Raising a lower bound a few operators at a time: 5 electrons in 5 orbitals of H₃C···CH₃···CH=CH₂ with C1 1.93 Å from C5 and 1.93 Å from C9

The reacting complex H₃C···CH₃···CH=CH₂, with C1 1.93 Å from C5 and 1.93 Å from C9, in a straight line. Bond lengths in Å: C1–H3 1.08. We keep 5 electrons in 5 localized ROHF/6-31G orbitals of the doublet, and freeze the other 28. Filled in the mean field: 1 = σ(C1–H3), 2 = σ(C5–C1–C9). Half filled: 3 = sp(C5) + sp(C9). Empty: 4 = σ*(C5–C1–C9), 5 = σ*(C1–H3).

Let a_p and b_p remove an up and a down electron from orbital p, and E_pq = a_p†a_q + b_p†b_q. Then H = Σ h_pq E_pq + ½ Σ (pq|rs) (E_pq E_rs − δ_qr E_ps) is defined by these rounded integrals, with h_pq = h_qp and (pq|rs) = (qp|rs) = (rs|pq). Any others are set to zero. That can drop small repulsion integrals. With that and the rounding, this H is only a model of the active space. Energies are in millihartree.
h11 = −2412, h22 = −1954, h33 = −1438, h44 = −1504, h55 = −1482, h12 = 64, h13 = 79, h14 = 5, h15 = −149, h23 = −5, h24 = 262, h25 = 17, h34 = 67, h35 = −18, h45 = −10
(11|11) = 678, (11|22) = 383, (11|33) = 299, (11|44) = 429, (11|55) = 632, (22|22) = 441, (22|33) = 348, (22|44) = 448, (22|55) = 371, (33|33) = 376, (33|44) = 361, (33|55) = 286, (44|44) = 503, (44|55) = 421, (55|55) = 639
(12|12) = 28, (13|13) = 17, (14|14) = 24, (15|15) = 153, (23|23) = 114, (24|24) = 108, (25|25) = 12, (34|34) = 98, (35|35) = 9, (45|45) = 24
(11|12) = −13, (11|13) = −63, (11|14) = −7, (11|15) = 9, (11|23) = 12, (11|24) = −111, (11|25) = −4, (11|34) = −4, (11|35) = 21, (22|12) = −17, (22|14) = 5, (22|15) = 63, (22|23) = −45, (22|24) = −36, (22|25) = −6, (22|34) = −43, (22|35) = −7, (22|45) = 12, (33|12) = 12, (33|13) = 17, (33|15) = 23, (33|23) = 33, (33|24) = 25, (33|25) = −2, (33|34) = 34, (33|35) = −12, (33|45) = −8, (44|12) = −7, (44|13) = −5, (44|14) = −2, (44|15) = 95, (44|23) = −16, (44|24) = −72, (44|25) = −6, (44|34) = −22, (44|35) = −11, (44|45) = 4, (55|12) = −14, (55|13) = −60, (55|14) = −6, (55|15) = −13, (55|23) = 8, (55|24) = −111, (55|25) = −3, (55|34) = −7, (55|35) = 28, (55|45) = 2
(12|13) = 8, (12|14) = −20, (12|15) = 3, (12|23) = 31, (12|24) = 2, (12|25) = 12, (12|34) = 26, (12|45) = −21, (13|15) = 12, (13|23) = 11, (13|24) = 16, (13|34) = 12, (13|35) = −7, (13|45) = −4, (14|15) = −3, (14|23) = −4, (14|24) = 2, (14|25) = −14, (14|34) = −2, (14|45) = 21, (15|23) = 2, (15|24) = −50, (15|25) = −5, (15|34) = −3, (15|35) = −29, (15|45) = −2, (23|24) = −26, (23|25) = −2, (23|34) = 101, (23|35) = −3, (23|45) = −20, (24|25) = 6, (24|34) = −12, (24|35) = −4, (25|34) = −3, (25|35) = 2, (25|45) = −14, (34|35) = −4, (34|45) = −19

E₀ is the lowest energy of this finite-basis H for 5 electrons with total spin 1/2. ⟨H⟩ is linear in the moments γ_pq = ⟨E_pq⟩ and Γ(pq|rs) = ⟨E_pq E_rs⟩ − δ_qr γ_ps, the spin-free one- and two-electron reduced density matrices (RDMs). As H is real, we can take the state to be real, with γ_pq = γ_qp and Γ(pq|rs) = Γ(rs|pq) = Γ(qp|sr). Minimizing ⟨H⟩ over all values of the moments that meet a chosen set of necessary conditions is a semidefinite program, and gives a lower bound (the variational 2-RDM method, or bootstrap).

Our operators are the excitations E_pq, the triplet excitations M_pq = √6 b_p†a_q, the singlet pairs S_pq = b_q a_p + b_p a_q, the triplet pairs T_pq = √6 a_q a_p, the hole pairs S† and T†, and c_p = √2 a_p and c†. The square roots only clear fractions. Averaging a state over all directions of its spin leaves γ and Γ unchanged, so we always do so, for trial states too. Then γ and Γ determine the averages of our operators' products. Normal ordering gives
⟨E_pq†E_rs⟩ = δ_pr γ_qs + Γ(qp|rs)
⟨M_pq†M_rs⟩ = 3δ_pr γ_qs − Γ(qp|rs) − 2Γ(qs|rp)
⟨S_pq†S_rs⟩ = Γ(pr|qs) + Γ(ps|qr)
⟨T_pq†T_rs⟩ = Γ(pr|qs) − Γ(ps|qr)
For holes, add 2δ_pq w_rs + 2δ_rs w_pq − δ_ps w_rq − δ_rq w_ps to each Γ(pq|rs), where w = δ − γ.

The N-representability conditions that we impose are:
- Sum rules, two for the number of electrons and one for the total spin: Σ γ_pp = 5, Σ_r Γ(pq|rr) = 4γ_pq and Σ Γ(pq|qp) = −4.
- Box bounds: 0 ≤ γ_pp ≤ 2, 0 ≤ Γ(pp|qq) ≤ 4, and any other γ is within ±1 and Γ within ±2.
- ⟨A†A⟩ ≥ 0 for each single operator A above.
- The square O†O has ⟨O†O⟩ ≥ 0 for every real combination O of the operators in a chosen basis, so that their moment matrix ⟨A†B⟩ is positive semidefinite. It has a block for each type of operator, and the constant 1 counts as type E. Complete blocks give the P (S, T), Q (S†, T†) and G (E, M) conditions.

This H is small enough to diagonalize, so we do that first. To make a trial state, we take the main kets of the exact lowest state, and optimize and round their amplitudes. This trial state, which we don't normalize, gives an upper bound. In its kets, pq creates the singlet pair a_p†b_q† + a_q†b_p†, pp creates a_p†b_p†, and a lone p creates a_p†.
ψ = 200|11 22 3⟩ − 21|11 44 3⟩ + 18|11 34 2⟩ − 17|22 55 3⟩ − 15|11 23 4⟩ − 12|11 33 2⟩ − 5|11 22 4⟩ − 4|11 33 4⟩ − 4|22 55 1⟩ − 3|12 45 3⟩ − 3|13 22 4⟩ + 3|15 24 3⟩ + 2|13 22 5⟩ − 2|22 44 3⟩ + 2|24 33 1⟩ + 2|44 55 3⟩ + |23 55 4⟩ − |34 55 2⟩
Its energy is U ≈ −6467.153, and its correlation energy, counted from its first ket, is 55. The orbitals hold 1.98, 1.93, 1.00, 0.06 and 0.02 electrons, each rounded separately. By the gap we mean U minus the lower bound, and by a gain or loss a rise or fall of the lower bound. We also solve with complete blocks beforehand, and use that bound and E₀ to judge our progress and decide when to stop.

We start with the operators that come nearest to annihilating ψ, those whose ⟨A†A⟩ in ψ is under 0.3 times its average over all states with this number and spin:
Block E: all but the constant, E11, E22, E31, E32, E33, E41, E42, E43, E51, E52 and E53
Block M: all but M31, M32, M33, M41, M42, M43, M51, M52 and M53
Block S: all but S11, S12, S13, S22 and S23
Block S†: all but S34†, S35†, S44†, S45† and S55†
Block T: all but T12, T13 and T23
Block T†: all but T34†, T35† and T45†
Block c: c4, c5
Block c†: c1†, c2†
The bound is then −8414.

At each step we look for single operators or small groups that would rule out the current minimizer, and shortlist them, mainly by cheap estimates that use ψ. We try each candidate by solving again, and keep the one that raises the bound most per operator. Those that we show or work through are picked afterwards: the winner, and a sample that favours large gains and violations. Choices are made before rounding, and ties or very near ties are broken arbitrarily. Gains, losses and computed bounds follow from the rounded gaps, so a very small gain or loss shows as zero. Moments, matrix entries, weights and other diagnostics are each rounded from unrounded values, so they can disagree in the last digits, or show as zero when small. Numbers are computed in floating point unless they are called proved. Proved bounds are rounded outwards, and the windows between them come from the printed numbers, as do percentages. By the minimizer we mean the optimal moments, taken near their analytic centre if they aren't unique.

In tables, O combines the new operators, and perhaps some already in the basis, so that its square has a negative average at the minimizer.

Steps 1 and 2, showing only what we keep:
step | gap | add | O | ⟨O†O⟩ | in ψ | gain
1 | 1947 | E42 | E42 + 0.8 E13 − 0.8 E23 − 0.8 E34 | −7.6 | 1.9 | 695
2 | 1252 | M51 | M25 + M35 + M51 | −18 | 5.9 | 490

The dual solution is a certificate: it writes ⟨H⟩ as the bound plus nonnegative terms, such as weighted squares. A term's slack is its value in ψ, so the slacks add up to the gap and show where the bound, or ψ, falls short. In a tight certificate, an operator's square can therefore have a large weight only if the operator nearly annihilates ψ. A certificate's split into squares isn't unique, so squares that we quote in different places can come from different splits.

Step 3. The gap is 762. We try 42 candidates, and show 6.
Slack in each block or other part of the certificate, leaving out any that rounds to zero: box bounds 601, E 88, M 54, S 8, S† 10, T 1.
Terms with most slack, taking at most one from each block: 202(2 + Γ(23|34)) has 353; the square of E42 − E55 + 0.94 E24 + 0.89 E44 + … with weight 53 has 81.
The off-diagonal moments that lower the minimizer's energy most, relative to ψ, are γ24 = −1 (−0.01 in ψ; coefficient 524 in ⟨H⟩, counting every term with this moment), Γ(23|34) = −2 (−0.25 in ψ; coefficient 202 in ⟨H⟩), Γ(22|34) = 2 (−0.06 in ψ; coefficient −86 in ⟨H⟩) and γ13 = −0.98 (0.00 in ψ; coefficient 158 in ⟨H⟩).
add | O | ⟨O†O⟩ | in ψ | gain
E41 | E41 + 0.9 E14 − 0.9 E23 | −5.5 | 1.9 | 87
E43 | E43 + 0.8 E13 − 0.8 E14 | −5.6 | 1.0 | 398
M33 | M24 − 0.9 M33 | −7.4 | 1.6 | 475
M52 | M52 − 0.9 M25 − 0.9 M35 | −17 | 5.8 | 77
S11 | S44 + 0.7 S11 | −3.4 | 1.9 | 56
S34† | S23† + 0.9 S34† | −3.7 | 0.43 | 446
We keep M33, which flips the spin in sp(C5) + sp(C9).

Step 4. The gap is 286.8. We try 35 candidates, and show 12.
Slack by part: box bounds 144, E 45, M 83, S 3, S† 8, T 2, T† 2.
Terms with most slack: the square of M24 − 0.58 M33 − 0.42 M15 + 0.29 M44 + … with weight 80 has 55; 24(2 + Γ(14|14)) has 48; the square of E24 − 0.76 E15 + 0.59 E42 − 0.53 E23 + … with weight 90 has 38.
(a) The minimizer has Γ(25|35) = −2 (0.00 in ψ; coefficient 4 in ⟨H⟩), Γ(25|25) = −2 (0.00 in ψ; coefficient 12 in ⟨H⟩), γ22 = 1.72, γ55 = 0.14, Γ(25|52) = −0.13, Γ(25|53) = −0.02 and Γ(35|53) = −0.02. For O = E52 + 0.9 E25 + 0.9 E35,
⟨O†O⟩ = [γ22 + Γ(25|52)] + 0.81[γ55 + Γ(25|52)] + 0.81[γ55 + Γ(35|53)] + 1.8Γ(25|25) + 1.8Γ(25|35) + 1.62Γ(25|53) = 1.59 + 0.01 + 0.10 − 3.60 − 3.60 − 0.03 = −5.53, against 1.9 in ψ.
Adding E52 would constrain Γ(25|25), Γ(25|34), Γ(23|25) and Γ(25|35), whose box-bound terms have slack 24 + 12 + 8 + 8 = 52. It gains 54.5.
(b) The minimizer has Γ(14|14) = −2 (−0.02 in ψ; coefficient 24 in ⟨H⟩), Γ(11|11) = 1.72 and Γ(44|44) = 0.22. For O = S44 + 0.7 S11,
⟨O†O⟩ = 2Γ(44|44) + 0.98Γ(11|11) + 2.8Γ(14|14) = 0.44 + 1.69 − 5.60 = −3.47, against 1.9 in ψ.
Adding S11 would constrain Γ(14|14), whose box-bound term has slack 48. It gains 55.9.
(c) The minimizer has γ11 = 1.86, γ44 = 0.28, Γ(11|44) = 0.46 and Γ(14|41) = −0.24. For O = M14 − 0.7 M41,
⟨O†O⟩ = [3γ44 − 2Γ(11|44) − Γ(14|41)] + 0.49[3γ11 − 2Γ(11|44) − Γ(14|41)] + 4.2Γ(14|14) = 0.16 + 2.40 − 8.40 = −5.84, against 2.8 in ψ.
Adding M41 would constrain Γ(14|14), Γ(14|23), Γ(15|34) and Γ(14|34), whose box-bound terms have slack 48 + 16 + 12 + 8 = 84. It gains 75.3.
Gains from other candidates: E41 → 73.8; E43 → 50.4; M42 → 33.1; M43 → 22.9; M52 → 55.0; S13 → 23.4; S44† → 65.7; T13 → 9.0; T34† → 13.9.
We keep M41, which moves an electron from σ(C1–H3) to σ*(C5–C1–C9) and flips its spin. The new certificate has M41 in the square of M25 − 0.64 M14 + 0.64 M23 + 0.28 M41 + …, with weight 22, and its cross terms with M41 supply all of the coefficient 24 of Γ(14|14) in ⟨H⟩.

Step 5. The gap is 211.5. We try 33 candidates, and show 9.
Slack by part: box bounds 60, E 46, M 91, S 3, S† 7, T 3, T† 2.
Terms with most slack: the square of M24 − 0.57 M33 − 0.27 M15 + 0.2 M44 + … with weight 85 has 51; the square of E24 + 0.59 E42 − 0.58 E15 − 0.54 E23 + … with weight 89 has 39.
Off the diagonal, the energy is lowered most by Γ(23|34) = −0.69 (−0.25 in ψ; coefficient 202 in ⟨H⟩), Γ(15|15) = −0.49 (−0.17 in ψ; coefficient 153 in ⟨H⟩) and Γ(11|24) = 0.18 (−0.02 in ψ; coefficient −222 in ⟨H⟩).
The minimizer has Γ(25|35) = −2 (0.00 in ψ; coefficient 4 in ⟨H⟩), γ22 = 1.72, γ33 = 1.01, γ55 = 0.15, Γ(22|33) = 1.64, Γ(23|32) = −0.86 and Γ(55|55) = 0.00. For O = S23† + 0.7 S55†,
⟨O†O⟩ = [2 − γ22 − γ33 + Γ(22|33) + Γ(23|32)] + 0.49[4 − 4γ55 + 2Γ(55|55)] + 2.8Γ(25|35) = 0.05 + 1.67 − 5.60 = −3.88, against 2.0 in ψ.
Adding S55† gains 47.2.
Other candidates:
add | O | ⟨O†O⟩ | in ψ | gain
E32 | E32 − 0.8 E14 − 0.8 E25 | −5.4 | 1.0 | 50.0
M52 | M52 − 0.9 M25 − 0.9 M35 | −17 | 5.8 | 52.6
M53 | M25 − 0.8 M53 | −7.7 | 1.9 | 23.7
S23 | S55 + 0.9 S23 | −6.6 | 0.84 | 56.1
S34† | S12† − 0.8 S34† | −2.0 | 0.66 | 54.8
S44† | S22† + 0.9 S33† + 0.4 S44† | −0.46 | 0.34 | 10.8
T23 | T45 + 0.6 T23 | −1.2 | 1.0 | 9.3
T35† | T12† − 0.7 T35† | −2.5 | 1.5 | 6.7
We keep S23, which takes a singlet pair from σ(C5–C1–C9) and sp(C5) + sp(C9). To see why S34 and S23 go together, note that S34|11 34 2⟩ = −2 S23|11 22 3⟩ and S34|11 23 4⟩ = S23|11 22 3⟩. In ψ, |11 34 2⟩, |11 23 4⟩ and |11 22 3⟩ have amplitudes 18, −15 and 200, so they cancel in S34 + 0.26 S23. Its square averages to 0.0047 in ψ, against 0.074 for S34 alone. The new certificate has S23 in the square of S34 + 0.48 S23 + 0.14 S33 − 0.06 S44 + …, with weight 146, and its cross terms with S23 supply 140 of the coefficient 202 of Γ(23|34) in ⟨H⟩.

Step 6. The gap is 155.4. We try 32 candidates, and show 9.
Terms with most slack: the square of E24 − 0.69 E15 + 0.56 E42 − 0.55 E44 + … with weight 94 has 38; 12(2 + Γ(25|25)) has 24.
(a) The minimizer has Γ(25|25) = −2 (0.00 in ψ; coefficient 12 in ⟨H⟩), γ22 = 1.80, γ55 = 0.11, Γ(22|22) = 1.66 and Γ(55|55) = 0.00. For O = S22† + 0.7 S55†,
⟨O†O⟩ = [4 − 4γ22 + 2Γ(22|22)] + 0.49[4 − 4γ55 + 2Γ(55|55)] + 2.8Γ(25|25) = 0.12 + 1.74 − 5.60 = −3.74, against 2.0 in ψ.
Adding S55† gains 35.4.
(b) For O = S55 + 0.7 S22,
⟨O†O⟩ = 2Γ(55|55) + 0.98Γ(22|22) + 2.8Γ(25|25) = 0.00 + 1.63 − 5.60 = −3.97, against 1.9 in ψ.
Adding S22 gains 53.1.
(c) The minimizer has Γ(14|23) = 1.85 (0.01 in ψ; coefficient −8 in ⟨H⟩), γ11 = 1.89, γ44 = 0.17, Γ(11|33) = 1.94, Γ(13|24) = −0.38, Γ(13|31) = −0.89, Γ(22|44) = 0.01 and Γ(24|42) = 0.01. For O = M24 + 0.7 M31,
⟨O†O⟩ = [3γ44 − 2Γ(22|44) − Γ(24|42)] + 0.49[3γ11 − 2Γ(11|33) − Γ(13|31)] − 1.4[Γ(13|24) + 2Γ(14|23)] = 0.48 + 1.31 − 4.65 = −2.86, against 1.6 in ψ.
Adding M31 gains 19.0.
Gains from other candidates: E32 → 31.2; E52 → 36.5; M32 → 30.6; M52 → 40.7; S34† → 45.7; T12 → 13.7.
We keep S22, which takes a singlet pair from σ(C5–C1–C9).

If a square averages to −v at the minimizer, forcing it up to zero should raise the bound by about kv²/2, where k is its stiffness. A new operator often gains more than that, since it allows other squares too. One extra solve gives the stiffness of every square: 1/k = gᵀ(∇²Φ)⁻¹g, where g is the gradient of that average with respect to the independent moments, and Φ = −μ Σ log det is the interior-point solver's barrier, summed over the blocks and scalar inequalities, at the central path's point with μ = gap/200. These estimates can be a poor guide, so we leave them out at steps where box bounds account for much of the gap.

Step 7. The gap is 102.3. We try 32 candidates, and show 8.
Off the diagonal, the energy is lowered most by Γ(11|24) = 0.28 (−0.02 in ψ; coefficient −222 in ⟨H⟩), Γ(15|15) = −0.42 (−0.17 in ψ; coefficient 153 in ⟨H⟩) and Γ(23|34) = −0.43 (−0.25 in ψ; coefficient 202 in ⟨H⟩).
The minimizer has Γ(15|23) = −2 (0.00 in ψ; coefficient 4 in ⟨H⟩), γ11 = 1.88, γ33 = 1.01, Γ(15|51) = 0.00 and Γ(23|32) = −0.93. For O = E23 + 0.6 E51,
⟨O†O⟩ = [γ33 + Γ(23|32)] + 0.36[γ11 + Γ(15|51)] + 1.2Γ(15|23) = 0.08 + 0.68 − 2.40 = −1.64, against 0.79 in ψ.
Adding E51 would give the enlarged matrix the lowest eigenvalue −1.3, whose eigenvector's square has stiffness 39, which suggests a gain of 33. It gains 26.0.
Other candidates:
add | lowest eigenvector of the enlarged matrix | eigenvalue −v | eigenvector's square in ψ | k | kv²/2 | gain
E32 | 0.6 E32 + 0.5 E15 − 0.5 E14 + 0.09 E34 + … | −2.3 | 0.39 | 35 | 93 | 21.9
E43 | 0.8 E23 + 0.3 E43 + 0.3 E21 + 0.2 E13 + … | −0.13 | 0.035 | 390 | 3.3 | 8.2
E52 | 0.9 E13 − 0.4 E52 + 0.2 E42 + 0.1 E54 + … | −0.34 | 0.37 | 63 | 3.6 | 6.5
M31 | 0.6 M31 + 0.6 M24 − 0.5 M25 − 0.09 M33 + … | −3.4 | 1.1 | 11 | 64 | 21.0
M42 | 0.9 M13 + 0.4 M42 − 0.2 M24 − 0.1 M33 + … | −1.7 | 1.1 | 16 | 23 | 12.6
S34† | 0.7 S12† − 0.6 S34† − 0.3 S23† + 0.07 S22† + … | −1.0 | 0.28 | 43 | 22 | 29.5
T12 | 0.6 T35 − 0.6 T34 − 0.5 T12 − 0.08 T45 + … | −1.8 | 1.2 | 21 | 34 | 16.0
We keep S34†, which puts a singlet pair into sp(C5) + sp(C9) and σ*(C5–C1–C9). Note that S23†|11 23 4⟩ = 2 S34†|11 22 3⟩ and S23†|11 34 2⟩ = −S34†|11 22 3⟩. In ψ, |11 23 4⟩, |11 34 2⟩ and |11 22 3⟩ have amplitudes −15, 18 and 200, so they cancel in S23† + 0.24 S34†. Its square averages to 0.0033 in ψ, against 0.066 for S23† alone. The new certificate has S34† in the square of S23† + 0.35 S34† − 0.18 S24† + 0.18 S15† + …, with weight 156, and its cross terms with S34† supply 110 of the coefficient 202 of Γ(23|34) in ⟨H⟩.

Step 8. The gap is 72.8. We try 31 candidates, and show 9.
Slack by part: box bounds 8, E 22, M 29, S 5, S† 6, T 1, T† 2.
Terms with most slack: the square of M15 − 0.39 M35 − 0.25 M51 − 0.18 M24 + … with weight 101 has 17; the square of E24 − 0.87 E15 + 0.5 E13 + 0.41 E42 + … with weight 98 has 16.
Off the diagonal, the energy is lowered most by Γ(15|15) = −0.38 (−0.17 in ψ; coefficient 153 in ⟨H⟩), Γ(15|24) = 0.27 (0.09 in ψ; coefficient −100 in ⟨H⟩), Γ(23|34) = −0.34 (−0.25 in ψ; coefficient 202 in ⟨H⟩) and Γ(24|24) = −0.36 (−0.20 in ψ; coefficient 108 in ⟨H⟩).
The minimizer has Γ(11|11) = 1.826 (1.98 in ψ), Γ(15|15) = −0.38 (−0.17 in ψ; coefficient 153 in ⟨H⟩), γ11 = 1.909, γ55 = 0.09 and Γ(55|55) = 0.00. For O = S11† + 0.2 S55†,
⟨O†O⟩ = [4 − 4γ11 + 2Γ(11|11)] + 0.04[4 − 4γ55 + 2Γ(55|55)] + 0.8Γ(15|15) = 0.016 + 0.146 − 0.304 = −0.142, against 0.054 in ψ.
Adding S55† would give eigenvalue −0.18 and stiffness 850, so we expect 14. It gains 11.6.
Other candidates:
add | eigenvector | −v | in ψ | k | kv²/2 | gain
E32 | 0.7 E15 + 0.6 E32 − 0.2 E14 + 0.1 E34 + … | −1.6 | 0.36 | 48 | 61 | 16.5
E51 | 0.8 E23 + 0.6 E51 + 0.2 E15 − 0.1 E24 + … | −1.2 | 0.61 | 53 | 38 | 21.8
M31 | 0.8 M25 − 0.5 M31 − 0.2 M24 − 0.1 M21 + … | −2.0 | 0.87 | 18 | 36 | 11.9
M32 | 0.6 M12 + 0.5 M34 + 0.4 M14 − 0.1 M32 + … | −0.044 | 0.053 | 680 | 0.7 | 1.6
S44† | S22† + 0.2 S11† + 0.2 S44† + 0.07 S33† + … | −0.14 | 0.029 | 410 | 4.0 | 5.4
T12 | 0.9 T35 − 0.4 T12 − 0.3 T34 − 0.08 T45 + … | −1.3 | 1.0 | 26 | 22 | 9.6
T13, T23 | 0.9 T34 + 0.4 T45 + 0.2 T24 + 0.1 T14 + … | −0.045 | 0.062 | 210 | 0.2 | 0.6
T35† | 0.8 T12† − 0.5 T35† − 0.1 T25† + 0.03 T15† + … | −1.8 | 0.85 | 17 | 28 | 7.1
We keep E51, which moves an electron from σ(C1–H3) to σ*(C1–H3). The new certificate has E51 in the square of E15 − 0.35 E35 − 0.34 E24 + 0.21 E51 + …, with weight 207, and its cross terms with E51 supply 86 of the coefficient 153 of Γ(15|15) in ⟨H⟩.

Step 9. The gap is 51.0. We try 29 candidates, and show 10.
Terms with most slack: the square of E13 + 0.95 E24 − 0.6 E55 − 0.49 E35 + … with weight 55 has 9; the square of M15 − 0.56 M24 + 0.49 M13 − 0.48 M35 + … with weight 39 has 8.
(a) The minimizer has Γ(14|23) = 0.52 (0.01 in ψ; coefficient −8 in ⟨H⟩), γ22 = 1.89, γ44 = 0.10, Γ(14|41) = −0.10 and Γ(23|32) = −0.90. For O = E14 − 0.4 E32,
⟨O†O⟩ = [γ44 + Γ(14|41)] + 0.16[γ22 + Γ(23|32)] − 0.8Γ(14|23) = 0.00 + 0.16 − 0.42 = −0.26, against 0.15 in ψ.
Adding E32 would give eigenvalue −0.29 and stiffness 130, so we expect 5.5. It gains 8.5.
(b) The minimizer has Γ(11|11) = 1.870 (1.98 in ψ), Γ(15|15) = −0.32 (−0.17 in ψ; coefficient 153 in ⟨H⟩), γ11 = 1.932, γ55 = 0.07 and Γ(55|55) = 0.00. For O = S11† + 0.2 S55†,
⟨O†O⟩ = [4 − 4γ11 + 2Γ(11|11)] + 0.04[4 − 4γ55 + 2Γ(55|55)] + 0.8Γ(15|15) = 0.012 + 0.149 − 0.256 = −0.095, against 0.054 in ψ.
Adding S55† would give eigenvalue −0.13 and stiffness 990, so we expect 8.4. It gains 7.0.
Gains from other candidates: the constant → 0.3; E52 → 1.2; M42 → 10.4; S11 → 5.1; S44† → 8.5; S45† → 0.4; T34† → 3.1; T35† → 0.1.
We keep M42, which moves an electron from σ(C5–C1–C9) to σ*(C5–C1–C9) and flips its spin. Note that M24|11 44 3⟩ = −M42|11 22 3⟩. These kets have amplitudes −21 and 200 in ψ, so they cancel in M24 − 0.1 M42. Its square averages to 0.080 in ψ, against 0.14 for M24 alone. The new certificate has M42 in the square of M24 − 0.62 M13 − 0.26 M15 − 0.16 M42 + …, with weight 52, and its cross terms with M42 supply 51 of the coefficient 108 of Γ(24|24) in ⟨H⟩.

Step 10. The gap is 40.6. We try 31 candidates, and show 6.
Slack by part: E 15.7, M 13.7, S 4.4, S† 4.3, T 0.8, T† 1.7.
Off the diagonal, the energy is lowered most by Γ(15|15) = −0.32 (−0.17 in ψ; coefficient 153 in ⟨H⟩), Γ(23|34) = −0.32 (−0.25 in ψ; coefficient 202 in ⟨H⟩) and Γ(24|24) = −0.28 (−0.20 in ψ; coefficient 108 in ⟨H⟩).
The minimizer has Γ(15|15) = −0.32 (−0.17 in ψ; coefficient 153 in ⟨H⟩), Γ(11|11) = 1.87 and Γ(55|55) = 0.009. For O = S55 + 0.2 S11,
⟨O†O⟩ = 2Γ(55|55) + 0.08Γ(11|11) + 0.8Γ(15|15) = 0.018 + 0.150 − 0.256 = −0.088, against 0.055 in ψ.
Adding S11 would give eigenvalue −0.13 and stiffness 610, so we expect 5.2. It gains 4.7.
Other candidates:
add | eigenvector | −v | in ψ | k | kv²/2 | gain
E32 | 0.7 E14 − 0.5 E34 − 0.3 E32 − 0.3 E15 + … | −0.14 | 0.050 | 250 | 2.5 | 3.9
M31 | 0.5 M24 + 0.5 M21 − 0.4 M25 + 0.2 M31 + … | −0.094 | 0.12 | 220 | 1.0 | 2.3
S44† | 0.8 S22† + 0.5 S11† + 0.2 S44† + 0.1 S33† + … | −0.11 | 0.030 | 540 | 3.3 | 5.0
S45† | 0.8 S23† − 0.3 S22† − 0.3 S14† − 0.05 S45† + … | −0.0050 | 0.015 | 13000 | 0.2 | 0.5
S55† | 0.9 S11† − 0.3 S13† + 0.3 S22† + 0.2 S55† + … | −0.13 | 0.052 | 820 | 6.9 | 6.4
We keep S55†, which puts a singlet pair into σ*(C1–H3). Note that S11†|22 55 3⟩ = S55†|11 22 3⟩. These kets have amplitudes −17 and 200 in ψ, so they cancel in S11† + 0.085 S55†. Its square averages to 0.00062 in ψ, against 0.028 for S11† alone. The new certificate has S55† in the square of S11† − 0.58 S13† − 0.44 S15† + 0.18 S55† + …, with weight 62, and its cross terms with S55† supply 44 of the coefficient 153 of Γ(15|15) in ⟨H⟩.

Step 11. The gap is 34.2. We try 27 candidates, and show 8.
(a) The minimizer has Γ(14|23) = 0.28 (0.01 in ψ; coefficient −8 in ⟨H⟩), γ22 = 1.91, γ24 = 0.01, γ44 = 0.08, Γ(14|41) = −0.08, Γ(14|43) = 0.00, Γ(23|32) = −0.89, Γ(23|34) = −0.32 and Γ(34|43) = 0.01. For O = E14 − 0.6 E34 − 0.4 E32,
⟨O†O⟩ = [γ44 + Γ(14|41)] + 0.36[γ44 + Γ(34|43)] + 0.16[γ22 + Γ(23|32)] − 1.2Γ(14|43) − 0.8Γ(14|23) + 0.48[γ24 + Γ(23|34)] = 0.000 + 0.032 + 0.163 + 0.000 − 0.224 − 0.149 = −0.178, against 0.057 in ψ.
Adding E32 would give eigenvalue −0.13 and stiffness 280, so we expect 2.4. It gains 4.0.
(b) The minimizer has Γ(22|22) = 1.827 (1.89 in ψ), γ22 = 1.910, Γ(24|24) = −0.27 and Γ(44|44) = 0.05. For O = S22† + 0.1 S44†,
⟨O†O⟩ = [4 − 4γ22 + 2Γ(22|22)] + 0.01[4 − 4γ44 + 2Γ(44|44)] + 0.4Γ(24|24) = 0.014 + 0.038 − 0.108 = −0.056, against 0.0018 in ψ.
Adding S44† would give eigenvalue −0.11 and stiffness 580, so we expect 3.5. It gains 5.0.
(c) The minimizer has Γ(14|23) = 0.28 (0.01 in ψ; coefficient −8 in ⟨H⟩) and Γ(13|24) = −0.27 (−0.02 in ψ; coefficient 32 in ⟨H⟩). For A = T24†, B = T12† and C = T34†,
⟨A†A⟩ = 6 − 3γ22 − 3γ44 + Γ(22|44) − Γ(24|42) = 0.02
⟨A†B⟩ = 3γ14 + Γ(12|24) − Γ(14|22) = −0.005, ⟨B†B⟩ = 6 − 3γ11 − 3γ22 + Γ(11|22) − Γ(12|21) = 0.13
⟨A†C⟩ = −3γ23 + Γ(23|44) − Γ(24|43) = −0.33, ⟨B†C⟩ = Γ(13|24) − Γ(14|23) = −0.55, ⟨C†C⟩ = 6 − 3γ33 − 3γ44 + Γ(33|44) − Γ(34|43) = 2.82
So O = A + 0.7B + 0.3C has ⟨O†O⟩ = −0.10, against 0.23 in ψ.
Adding T34† would give eigenvalue −0.10 and stiffness 210, so we expect 1.1. It gains 1.6.
Gains from other candidates: E31 → 3.1; M32 → 1.2; S11 → 4.0; S13 → 1.7; T45† → 0.1.
We keep S44†, which puts a singlet pair into σ*(C5–C1–C9). Note that S22†|11 44 3⟩ = S44†|11 22 3⟩. These kets have amplitudes −21 and 200 in ψ, so they cancel in S22† + 0.1 S44†. Its square averages to 0.0018 in ψ, against 0.043 for S22† alone.

Step 12. The gap is 29.21. We try 27 candidates, and show 10.
Terms with most slack: the square of E13 + 0.87 E15 − 0.78 E35 − 0.73 E55 + … with weight 51 has 6; the square of M13 − 0.86 M24 − 0.84 M25 + 0.82 M15 + … with weight 18 has 2.9; the square of S11† − 0.72 S13† − 0.63 S15† + 0.24 S22† + … with weight 59 has 2.0.
(a) The minimizer has Γ(13|24) = −0.29 (−0.02 in ψ; coefficient 32 in ⟨H⟩). For A = M34, B = M14, C = M12 and D = M32,
⟨A†A⟩ = 3γ44 − 2Γ(33|44) − Γ(34|43) = 0.044
⟨A†B⟩ = −2Γ(13|44) − Γ(14|43) = 0.010, ⟨B†B⟩ = 3γ44 − 2Γ(11|44) − Γ(14|41) = 0.053
⟨A†C⟩ = −Γ(12|43) − 2Γ(13|42) = −0.016, ⟨B†C⟩ = 3γ24 − 2Γ(11|24) − Γ(12|41) = −0.026, ⟨C†C⟩ = 3γ22 − 2Γ(11|22) − Γ(12|21) = 0.062
⟨A†D⟩ = 3γ24 − Γ(23|34) − 2Γ(24|33) = 0.31, ⟨B†D⟩ = −2Γ(13|24) − Γ(14|23) = 0.27, ⟨C†D⟩ = −Γ(12|23) − 2Γ(13|22) = 0.10, ⟨D†D⟩ = 3γ22 − 2Γ(22|33) − Γ(23|32) = 2.81
So O = A + 0.8B + 0.7C − 0.2D has ⟨O†O⟩ = −0.053, against 0.090 in ψ.
Adding M32 would give eigenvalue −0.050 and stiffness 840, so we expect 1.1. It gains 1.34.
(b) The minimizer has Γ(15|15) = −0.27 (−0.17 in ψ; coefficient 153 in ⟨H⟩), Γ(55|55) = 0.000 (0.015 in ψ) and Γ(11|11) = 1.94. For O = S55 + 0.1 S11,
⟨O†O⟩ = 2Γ(55|55) + 0.02Γ(11|11) + 0.4Γ(15|15) = 0.000 + 0.039 − 0.108 = −0.069, against 0.0028 in ψ.
Adding S11 would give eigenvalue −0.083 and stiffness 900, so we expect 3.1. It gains 2.91.
(c) The minimizer has Γ(14|23) = 0.31 (0.01 in ψ; coefficient −8 in ⟨H⟩), γ22 = 1.92, γ44 = 0.08, Γ(14|41) = −0.07 and Γ(23|32) = −0.90. For O = E14 − 0.3 E32,
⟨O†O⟩ = [γ44 + Γ(14|41)] + 0.09[γ22 + Γ(23|32)] − 0.6Γ(14|23) = 0.010 + 0.092 − 0.186 = −0.084, against 0.085 in ψ.
Adding E32 would give eigenvalue −0.14 and stiffness 290, so we expect 2.8. It gains 4.72.
Gains from other candidates: the constant → 0.33; E22 → 0.38; E41 → 0.92; M43 → 0.40; S13 → 1.15; T34† → 2.28; T35† → 0.21.
We keep E32, which moves an electron from σ(C5–C1–C9) to sp(C5) + sp(C9).

Step 13. The gap is 24.49. We try 31 candidates, and show 10.
(a) The minimizer has Γ(44|55) = 0.05 (0.00 in ψ) and Γ(22|55) = 0.063 (0.032 in ψ). For A = E55, B = E11, C = E22 and D = E44,
⟨A†A⟩ = γ55 + Γ(55|55) = 0.05
⟨A†B⟩ = Γ(11|55) = 0.005, ⟨B†B⟩ = γ11 + Γ(11|11) = 3.90
⟨A†C⟩ = Γ(22|55) = 0.063, ⟨B†C⟩ = Γ(11|22) = 3.801, ⟨C†C⟩ = γ22 + Γ(22|22) = 3.80
⟨A†D⟩ = Γ(44|55) = 0.053, ⟨B†D⟩ = Γ(11|44) = 0.121, ⟨C†D⟩ = Γ(22|44) = 0.015, ⟨D†D⟩ = γ44 + Γ(44|44) = 0.12
So O = A + 0.8B − 0.8C − 0.8D has ⟨O†O⟩ = −0.12, against 0.007 in ψ.
Adding E11 and E22 would give eigenvalue −0.061 and stiffness 2200, so we expect 4.1. They gain 8.02, and separately they gain 0.14 and 0.22.
(b) The minimizer has Γ(15|35) = 0.095 (0.02 in ψ; coefficient −58 in ⟨H⟩), Γ(55|55) = 0.000 (0.015 in ψ), Γ(11|33) = 1.95 and Γ(13|31) = −0.97. For O = S55 − 0.2 S13,
⟨O†O⟩ = 2Γ(55|55) + 0.04[Γ(11|33) + Γ(13|31)] − 0.8Γ(15|35) = 0.000 + 0.039 − 0.076 = −0.037, against 0.054 in ψ.
Adding S13 would give eigenvalue −0.067 and stiffness 420, so we expect 0.94. It gains 1.85.
Gains from other candidates: E11 → 0.14; E22 → 0.22; M31 → 0.66; M32 → 1.23; S11 → 2.69; S45† → 0.94; T13 → 0.06; T34† → 0.30.
We keep E11 and E22. The sum E11 + E55 counts the electrons in σ(C1–H3) and σ*(C1–H3) together, and that number fluctuates much less than its parts: its variance is 0.0014 in ψ, against 0.032 for E11 alone. The new certificate has E11 in the square of E55 − 0.76 E22 − 0.75 E15 + 0.73 E11 + …, with weight 63, and its cross terms with E11 supply −69 of the coefficient −298 of γ15 in ⟨H⟩.

Step 14. The gap is 16.47. We try 25 candidates.
Slack by part: E 8.7, M 2.9, S 1.7, S† 3.0, T† 0.2.
Off the diagonal, the energy is lowered most by Γ(15|15) = −0.21 (−0.17 in ψ; coefficient 153 in ⟨H⟩), γ13 = −0.030 (0.002 in ψ; coefficient 158 in ⟨H⟩), Γ(15|24) = 0.14 (0.09 in ψ; coefficient −100 in ⟨H⟩) and γ34 = −0.073 (−0.040 in ψ; coefficient 134 in ⟨H⟩).
As a check, we then solve for each operator not yet in block E, with these gains: the constant → 1.00; E31 → 1.83; E33 → 1.00; E41 → 0.59; E43 → 1.20; E52 → 0.27; E53 → 1.22.
And for each not yet in block M: M31 → 0.29; M32 → 0.23; M43 → 0.18; M52 → 0.07; M53 → 0.56.
And for each not yet in block S: S11 → 1.03; S12 → 0.50; S13 → 1.03.
And for each not yet in block S†: S35† → 0.50; S45† → 0.70.
And for each not yet in block T: T12 → 0.00; T13 → 0.04; T23 → 0.00.
And for each not yet in block T†: T34† → 0.02; T35† → 0.03; T45† → 0.01.
The best of these is also the best of our candidates. We keep E31, which moves an electron from σ(C1–H3) to sp(C5) + sp(C9).

Steps 15 to 19, showing only what we keep:
step | gap | add | O | ⟨O†O⟩ | in ψ | gain
15 | 14.64 | E53 | E14 − 0.7 E15 − 0.6 E24 + 0.2 E53 | −0.026 | 0.040 | 1.37
16 | 13.27 | 1 | E55 + 0.8 E11 − 0.5 E24 − 0.1 E42 − 1.6 | −0.012 | 0.0080 | 1.39
17 | 11.88 | E43 | E23 − 0.8 E14 + 0.3 E43 | −0.017 | 0.0093 | 0.93
18 | 10.95 | S11 | S55 + 0.8 S44 + 0.1 S11 + 0.1 S22 | −0.057 | 0.0031 | 0.90
19 | 10.05 | S45† | S12† − 0.1 S22† − 0.1 S45† | −0.0051 | 0.0069 | 0.45

With 20 operators added, the bound is −6476.75 and the gap is 9.60. We stop here, because little is left to gain in this way.

To judge what completing one block would gain, we can add up kv²/2 over the negative eigenvectors that it would have at the last minimizer:
block | lowest eigenvalue | Σ kv²/2 | gain
E | −0.0043 | 0.12 | 0.23
M | −0.0083 | 0.20 | 0.51
S | −0.0090 | 0.30 | 0.47
S† | −0.0027 | 0.06 | 0.12
T | −0.0000032 | <0.01 | 0.00
T† | 0.0014 | 0 | 0.00
Completing every block, which gives all of P, Q and G, would leave a gap of 8.51. Adding the T1 and T2 conditions as well, ⟨O†O + OO†⟩ ≥ 0 for every cubic O, would leave 1.639.

To see which of the first 18 choices still matter, we take each out of the final basis in turn:
operators | gain when added | loss if removed now
E42 | 695 | 18.51
M51 | 490 | 2.64
M33 | 475 | 2.62
M41 | 75.3 | 0.01
S23 | 56.1 | 0.45
S22 | 53.1 | 1.02
S34† | 29.5 | 1.08
E51 | 21.8 | 12.03
M42 | 10.4 | 4.34
S55† | 6.4 | 1.17
S44† | 5.0 | 2.51
E32 | 4.72 | 2.31
E11, E22 | 8.02 | 6.90
E31 | 1.83 | 2.09
E53 | 1.37 | 1.85
1 | 1.39 | 1.21
E43 | 0.93 | 1.10
S11 | 0.90 | 0.83

The sum-of-squares certificate for the conditions that we chose, rounded to rational numbers and verified in exact arithmetic, proves E₀ ≥ −6476.75. These are some of its main squares:
weight | operator | slack
394 | E15 − 0.15 E24 + 0.14 E44 − 0.14 + … | 1.0
186 | E55 + 0.96 E11 − 0.35 E24 − 1.93 + … | 0.7
119 | S23† − 0.38 S24† − 0.33 S22† + 0.25 S34† + … | 0.6
86 | S34 − 0.3 S24 + 0.27 S23 + 0.26 S14 + … | 0.7
83 | E24 − 0.49 E22 − 0.48 E44 + 0.94 + … | 0.5
73 | M24 − 0.2 M15 − 0.16 M33 − 0.14 M44 + … | 0.7
Since E15 takes an electron from the nearly empty σ*(C1–H3), it nearly annihilates ψ, and its square averages to only 0.018 there.

With the trial state, we have proved −6476.75 ≤ E₀ ≤ −6467.15, a window of 9.60, or 17% of ψ's correlation energy. Our earlier diagonalization gave E₀ ≈ −6468.28, so the lower bound is off by 8.47 and the upper by 1.13.